The quantum defect of the 1s nf series around a charge 6 with an inner particle of mass 5 and charge −1

In atomic units and in the continuum, with a fixed centre, H = p₁²/10 + p₂²/2 − 6/r₁ − 6/r₂ + 1/r₁₂. Write its levels with L = 3 and odd parity as −90 + εₙ, for n = 4, 5, …, and bound εₙ.

Final and intermediate bounds are rounded outwards (lower ones down, upper ones up), with their coefficients rounded in the safe direction. Gaps come from the printed bounds.

1. Projection. Let P put particle 1 in e^(−30r), at −90. States orthogonal to P lie above −45/2 − 18 = −81/2 even without repulsion. As ⟨r₁²⟩ = 1/300 ≤ 0.0578², Pr₁₂P ≤ √(r² + 0.0578²)P, with r = r₂. By Cauchy–Schwarz 1/r₁₂ ≥ P(Pr₁₂P)⁻¹P, so the εₙ lie above the f levels of V = −6/r + 1/√(r² + 0.0578²).

2. Tangents. With y = r/0.0578, the repulsion is 0.0578f(y)/r², where f = y²/√(1 + y²). Its slope y(y² + 2)/(1 + y²)^(3/2) rises until y = √2 and then stays above 1, so f lies above its tangents of slope at most 1, whose coefficients are rounded down here. Each gives a Coulomb potential with a 1/r² term, which is solved by lowering ℓ and n by some δ. The rows include the best of six tangents tried.
At y = 8/15, the line 0.836y − 0.196 gives V ≥ −5.164/r − 0.0114/r², δ = 3.5 − √(3.5² − 0.0228) ≤ 0.00326 and ε₄ ≥ −5.164²/(2·3.99674²) ≥ −0.83471.
At y = 3/4, the line 0.984y − 0.288 gives V ≥ −5.016/r − 0.0167/r², δ = 3.5 − √(3.5² − 0.0334) ≤ 0.00478 and ε₄ ≥ −5.016²/(2·3.99522²) ≥ −0.78815.
At y² = (√5 − 1)/2, the line y − 0.301 gives V ≥ −5/r − 0.0174/r², δ = 3.5 − √(3.5² − 0.0348) ≤ 0.00498 and ε₄ ≥ −5²/(2·3.99502²) ≥ −0.78320.

3. Trial states. The cloud of e^(−30r) has the potential 1/r − (30 + 1/r)e^(−60r) < 1/r. So outer orbitals of charge 5 give εₙ ≤ −25/(2n²), by min–max. In particular ε₄ ≤ −25/32 = −0.78125.

Result: −0.78320 ≤ ε₄ ≤ −0.78125. Relative to the fully screened binding energy, 25/32, the gaps are 6.8% (slope 0.836), 0.88% (slope 0.984) and 0.25% (slope 1). Higher up, with the best of these lines each time:
−0.50100 ≤ −5²/(2·4.99502²) ≤ ε₅ ≤ −1/2 = −0.5
−0.34780 ≤ −5²/(2·5.99502²) ≤ ε₆ ≤ −25/72 ≤ −0.34722
−0.19556 ≤ −5²/(2·7.99502²) ≤ ε₈ ≤ −25/128 ≤ −0.19531
−0.031266 ≤ −5²/(2·19.99502²) ≤ ε₂₀ ≤ −1/32 = −0.03125
Every member's quantum defect lies between 0 and 0.00498.

Second case. With a fixed centre, H = p₁²/10 + p₂²/2 − 8/r₁ − 8/r₂ + 1/r₁₂. Write its levels with L = 3 and odd parity as −160 + εₙ, for n = 4, 5, …, and bound εₙ.

1. Projection. Let P put particle 1 in e^(−40r), at −160. States orthogonal to P lie above −40 − 32 = −72 even without repulsion. As ⟨r₁²⟩ = 3/1600 ≤ 0.0434², Pr₁₂P ≤ √(r² + 0.0434²)P, with r = r₂. By Cauchy–Schwarz 1/r₁₂ ≥ P(Pr₁₂P)⁻¹P, so the εₙ lie above the f levels of V = −8/r + 1/√(r² + 0.0434²).

2. Tangents. With y = r/0.0434, the repulsion is 0.0434f(y)/r², where f = y²/√(1 + y²).
At y = 8/15, the line 0.836y − 0.196 gives V ≥ −7.164/r − 0.00851/r², δ = 3.5 − √(3.5² − 0.01702) ≤ 0.00244 and ε₄ ≥ −7.164²/(2·3.99756²) ≥ −1.60580.
At y = 3/4, the line 0.984y − 0.288 gives V ≥ −7.016/r − 0.0125/r², δ = 3.5 − √(3.5² − 0.025) ≤ 0.00358 and ε₄ ≥ −7.016²/(2·3.99642²) ≥ −1.54102.
At y² = (√5 − 1)/2, the line y − 0.301 gives V ≥ −7/r − 0.0131/r², δ = 3.5 − √(3.5² − 0.0262) ≤ 0.00375 and ε₄ ≥ −7²/(2·3.99625²) ≥ −1.53413.

3. Trial states. The cloud of e^(−40r) has the potential 1/r − (40 + 1/r)e^(−80r) < 1/r. So outer orbitals of charge 7 give εₙ ≤ −49/(2n²), by min–max. In particular ε₄ ≤ −49/32 = −1.53125.

Result: −1.53413 ≤ ε₄ ≤ −1.53125. Relative to the fully screened binding energy, 49/32, the gaps are 4.9% (slope 0.836), 0.64% (slope 0.984) and 0.19% (slope 1). Higher up, with the best of these lines each time:
−0.9815 ≤ −7²/(2·4.99625²) ≤ ε₅ ≤ −49/50 = −0.98
−0.68141 ≤ −7²/(2·5.99625²) ≤ ε₆ ≤ −49/72 ≤ −0.68055
−0.38318 ≤ −7²/(2·7.99625²) ≤ ε₈ ≤ −49/128 ≤ −0.38281
−0.061273 ≤ −7²/(2·19.99625²) ≤ ε₂₀ ≤ −49/800 = −0.06125
Every member's quantum defect lies between 0 and 0.00375.

Third case. With a fixed centre, H = p₁²/10 + p₂²/2 − 12/r₁ − 12/r₂ + 1/r₁₂. Write its levels with L = 3 and odd parity as −360 + εₙ, for n = 4, 5, …, and bound εₙ.

1. Projection. Let P put particle 1 in e^(−60r), at −360. States orthogonal to P lie above −90 − 72 = −162 even without repulsion. As ⟨r₁²⟩ = 1/1200 ≤ 0.0289², Pr₁₂P ≤ √(r² + 0.0289²)P, with r = r₂. By Cauchy–Schwarz 1/r₁₂ ≥ P(Pr₁₂P)⁻¹P, so the εₙ lie above the f levels of V = −12/r + 1/√(r² + 0.0289²).

2. Tangents. With y = r/0.0289, the repulsion is 0.0289f(y)/r², where f = y²/√(1 + y²).
At y = 8/15, the line 0.836y − 0.196 gives V ≥ −11.164/r − 0.00567/r², δ = 3.5 − √(3.5² − 0.01134) ≤ 0.00163 and ε₄ ≥ −11.164²/(2·3.99837²) ≥ −3.89802.
At y = 3/4, the line 0.984y − 0.288 gives V ≥ −11.016/r − 0.00833/r², δ = 3.5 − √(3.5² − 0.01666) ≤ 0.00239 and ε₄ ≥ −11.016²/(2·3.99761²) ≥ −3.79680.
At y² = (√5 − 1)/2, the line y − 0.301 gives V ≥ −11/r − 0.00870/r², δ = 3.5 − √(3.5² − 0.0174) ≤ 0.00249 and ε₄ ≥ −11²/(2·3.99751²) ≥ −3.78597.

3. Trial states. The cloud of e^(−60r) has the potential 1/r − (60 + 1/r)e^(−120r) < 1/r. So outer orbitals of charge 11 give εₙ ≤ −121/(2n²), by min–max. In particular ε₄ ≤ −121/32 = −3.78125.

Result: −3.78597 ≤ ε₄ ≤ −3.78125. Relative to the fully screened binding energy, 121/32, the gaps are 3.1% (slope 0.836), 0.41% (slope 0.984) and 0.12% (slope 1). Higher up, with the best of these lines each time:
−2.4225 ≤ −11²/(2·4.99751²) ≤ ε₅ ≤ −121/50 = −2.42
−1.6820 ≤ −11²/(2·5.99751²) ≤ ε₆ ≤ −121/72 ≤ −1.6805
−0.94591 ≤ −11²/(2·7.99751²) ≤ ε₈ ≤ −121/128 ≤ −0.94531
−0.151288 ≤ −11²/(2·19.99751²) ≤ ε₂₀ ≤ −121/800 = −0.15125
Every member's quantum defect lies between 0 and 0.00249.